Where Temple's bound loses for ¹A₁, ³B₂ and ³A₁ in C₃¹⁶⁺ (isosceles triangle with apex angle 90°, R = 1 bohr)

Two electrons move in the continuum around fixed nuclei: C(1) and C(3) are each a distance R from C(2), at an angle of 90°, where R = 1. In atomic units Ĥ = h₁ + h₂ + 1/r₁₂, with h = −∇²/2 − 6/r_C(1) − 6/r_C(2) − 6/r_C(3). Energies omit the nuclear repulsion, 2·36/1 + 36/1.4142 ≈ 97.456. The point group is C2v, with C(1) at (0, 0.71, −0.24), C(2) at (0, 0, 0.47) and C(3) at (0, −0.71, −0.24). In each of the sectors ¹A₁ (totally symmetric), ³B₂ (transforming like y) and ³A₁, the levels are E₀ ≤ E₁ ≤ …, with each multiplet counted once. How is a trial function's residual spread over kinetic energy, and what does weighting it gain?

Bounds are rounded outwards (lower ones and ρ down, upper ones up), and gaps and percentages come from the printed numbers. Gaps, w and w·m are rounded up, and shares of ‖r‖² down.

Certified lower bounds on the levels of h include −30.375 (1a₁), −28.364 (1b₂), −28.290 (2a₁), −17.476 (3a₁) and −16.013 (2b₂). Their sums bound the levels of Ĥ, as the repulsion is positive. Bazley's projection, 1/r₁₂ ≥ (Q r₁₂ Q)⁻¹ with Q spanned by the pairs of 40 orbitals, restores part of it:

sector | some low configurations without repulsion | Bazley's E₀ ≥ | Bazley's E₁ ≥
¹A₁ | (1a₁)² −60.750, 1a₁ 2a₁ −58.665, (1b₂)² −56.728 | −58.400 | −56.758
³B₂ | 1a₁ 1b₂ −58.739, 1b₂ 2a₁ −56.654, 1a₁ 2b₂ −46.388 | −57.730 | −55.897
³A₁ | 1a₁ 2a₁ −58.665, 1a₁ 3a₁ −47.851, 2a₁ 3a₁ −45.766 | −57.626 | −46.494

For a normalized ψ of K symmetrized correlated Gaussians, λ = ⟨Ĥ⟩ is an upper bound and r = (Ĥ − λ)ψ is the residual. If λ < ρ ≤ E₁, then (Ĥ − E₀)(Ĥ − ρ) ≥ 0, which gives Temple's E₀ ≥ λ − ‖r‖²/(ρ − λ). Even with half its kinetic energy, h is certified to stay above −60. So with T the electrons' kinetic energy and any s > 0, Ĥ + c ≥ (T + s)/2 for c = 120 + s/2. Dividing the product by Ĥ + c discounts the residual's short wavelengths, and gives the weighted bound E₀ ≥ λ − μ(ρ + c)/(ρ − λ) for a certified μ ≥ 2⟨r|(T + s)⁻¹|r⟩. Both norms are rounded up far enough to cover the rounding of λ.

Both norms come from m(t) = ⟨r|exp(−tT)|r⟩, in which kinetic energies above about 1/t are damped: ‖r‖² = m(0), and μ must be at least 2∫exp(−st)m(t)dt over t > 0. That integrand is convex, so trapezoids overestimate it, and any μ ≥ Σ w·m will do. The weight w is exp(−st) times the lengths of the intervals beside t, with 2/s for the unbounded one. Each sector's first table has m for several bases, and that sum for the largest, all rounded up. Its second compares some smaller bases' gaps with their error, estimated by the height δ of their λ above the best one.

¹A₁ has ρ = −56.76, s = 20 and c = 130:

t | m, K = 16 | m, K = 64 | m, K = 256 | w | w·m
0 | 301 | 60.2 | 8.72 | 2.00×10⁻⁷ | 1.75×10⁻⁶
2×10⁻⁷ | not computed | not computed | 0.957 | 1.00×10⁻⁶ | 9.57×10⁻⁷
1×10⁻⁶ | not computed | not computed | 0.304 | 4.80×10⁻⁶ | 1.46×10⁻⁶
5×10⁻⁶ | not computed | 12.6 | 0.103 | 1.90×10⁻⁵ | 1.96×10⁻⁶
2×10⁻⁵ | not computed | 4.42 | 0.0393 | 9.50×10⁻⁵ | 3.74×10⁻⁶
0.0001 | 79.9 | 1.23 | 0.0136 | 0.000480 | 6.53×10⁻⁶
0.0005 | 24.1 | 0.318 | 0.00412 | 0.00189 | 7.79×10⁻⁶
0.002 | 7.14 | 0.103 | 0.00113 | 0.00913 | 1.04×10⁻⁵
0.01 | 1.19 | 0.0221 | 0.000180 | 0.0393 | 7.08×10⁻⁶
0.05 | 0.161 | 0.00238 | 1.47×10⁻⁵ | 0.0516 | 7.59×10⁻⁷

The sum is at most 4.25×10⁻⁵. With μ = 4.25×10⁻⁵ and λ = −58.12191 the gap is 4.25×10⁻⁵·73.24/1.36191 ≤ 0.00229, against Temple's 8.72/1.36191 ≤ 6.41. So E₀ ∈ [−58.12420, −58.12191].

K | λ | δ | ‖r‖² | μ | Temple gap/δ | weighted gap/δ
8 | −57.703 | 0.419 | 499 | 0.698 | 1263 | 129
16 | −58.016 | 0.106 | 301 | 0.235 | 2261 | 129
32 | −58.105 | 0.0169 | 158 | 0.0374 | 6951 | 121

³B₂ has ρ = −55.9, s = 20 and c = 130:

t | m, K = 16 | m, K = 64 | m, K = 256 | w | w·m
0 | 270 | 47.6 | 7.11 | 2.00×10⁻⁷ | 1.43×10⁻⁶
2×10⁻⁷ | not computed | not computed | 0.424 | 1.00×10⁻⁶ | 4.24×10⁻⁷
1×10⁻⁶ | not computed | 16.1 | 0.126 | 4.80×10⁻⁶ | 6.05×10⁻⁷
5×10⁻⁶ | not computed | 4.67 | 0.0382 | 1.90×10⁻⁵ | 7.26×10⁻⁷
2×10⁻⁵ | 126 | 1.41 | 0.0151 | 9.50×10⁻⁵ | 1.44×10⁻⁶
0.0001 | 44.9 | 0.390 | 0.00544 | 0.000480 | 2.62×10⁻⁶
0.0005 | 8.91 | 0.103 | 0.00176 | 0.00189 | 3.33×10⁻⁶
0.002 | 2.29 | 0.0302 | 0.000483 | 0.00913 | 4.41×10⁻⁶
0.01 | 0.497 | 0.00665 | 6.92×10⁻⁵ | 0.0393 | 2.72×10⁻⁶
0.05 | 0.0835 | 0.000774 | 5.65×10⁻⁶ | 0.0516 | 2.92×10⁻⁷

The sum is at most 1.80×10⁻⁵. With μ = 1.80×10⁻⁵ and λ = −57.550696 the gap is 1.80×10⁻⁵·74.1/1.650696 ≤ 0.000809, against Temple's 7.11/1.650696 ≤ 4.31. So E₀ ∈ [−57.551505, −57.550696].

K | λ | δ | ‖r‖² | μ | Temple gap/δ | weighted gap/δ
8 | −57.273 | 0.278 | 360 | 0.280 | 943 | 54
16 | −57.505 | 0.0457 | 270 | 0.101 | 3681 | 102

³A₁ has ρ = −46.5, s = 20 and c = 130:

t | m, K = 16 | m, K = 64 | m, K = 256 | w | w·m
0 | 195 | 36.1 | 6.34 | 2.00×10⁻⁷ | 1.27×10⁻⁶
2×10⁻⁷ | not computed | not computed | 0.241 | 1.00×10⁻⁶ | 2.41×10⁻⁷
1×10⁻⁶ | not computed | 8.23 | 0.0724 | 4.80×10⁻⁶ | 3.48×10⁻⁷
5×10⁻⁶ | not computed | 2.32 | 0.0258 | 1.90×10⁻⁵ | 4.91×10⁻⁷
2×10⁻⁵ | 61.0 | 0.853 | 0.0109 | 9.50×10⁻⁵ | 1.04×10⁻⁶
0.0001 | 15.6 | 0.251 | 0.00395 | 0.000480 | 1.90×10⁻⁶
0.0005 | 3.36 | 0.0722 | 0.00129 | 0.00189 | 2.44×10⁻⁶
0.002 | 0.872 | 0.0204 | 0.000407 | 0.00913 | 3.72×10⁻⁶
0.01 | 0.234 | 0.00416 | 7.06×10⁻⁵ | 0.0393 | 2.78×10⁻⁶
0.05 | 0.0404 | 0.000416 | 6.11×10⁻⁶ | 0.0516 | 3.16×10⁻⁷

The sum is at most 1.46×10⁻⁵. With μ = 1.46×10⁻⁵ and λ = −57.436184 the gap is 1.46×10⁻⁵·83.5/10.936184 ≤ 0.000112, against Temple's 6.34/10.936184 ≤ 0.580. So E₀ ∈ [−57.436296, −57.436184].

K | λ | δ | ‖r‖² | μ | Temple gap/δ | weighted gap/δ
4 | −56.651 | 0.785 | 690 | 1.70 | 87 | 18
8 | −57.301 | 0.135 | 363 | 0.276 | 249 | 16
16 | −57.414 | 0.0222 | 195 | 0.0430 | 805 | 15
32 | −57.4331 | 0.00308 | 86.5 | 0.00695 | 2569 | 17
64 | −57.43584 | 0.000344 | 36.1 | 0.000830 | 9596 | 18

At most 2.72 m(t) of ‖r‖² can lie at kinetic energies T < 1/t, so the rest lies higher. That share is shown for the largest basis, using a lower bound on its ‖r‖². The table also gives the factors by which the error and the two norms fall as K grows, and the enclosure's width relative to the ionization energy (the ion's ground energy, from a separate trial function, less this level's upper bound: −30.258 + 58.121 = 27.863 for ¹A₁, −30.258 + 57.550 = 27.292 for ³B₂, −30.258 + 57.436 = 27.178 for ³A₁).

sector | share of ‖r‖² | K | δ falls by | μ by | ‖r‖² by | width | seconds for the largest basis
¹A₁ | 1 − 2.72·0.957/8.71 ≥ 70% at T > 5000000 | 8 → 32 | 25 | 19 | 3.2 | 0.0082% | 38
³B₂ | 1 − 2.72·0.424/7.10 ≥ 83% at T > 5000000 | 8 → 16 | 6.1 | 2.8 | 1.3 | 0.0030% | 39
³A₁ | 1 − 2.72·0.241/6.33 ≥ 89% at T > 5000000 | 16 → 64 | 65 | 52 | 5.4 | 0.00041% | 39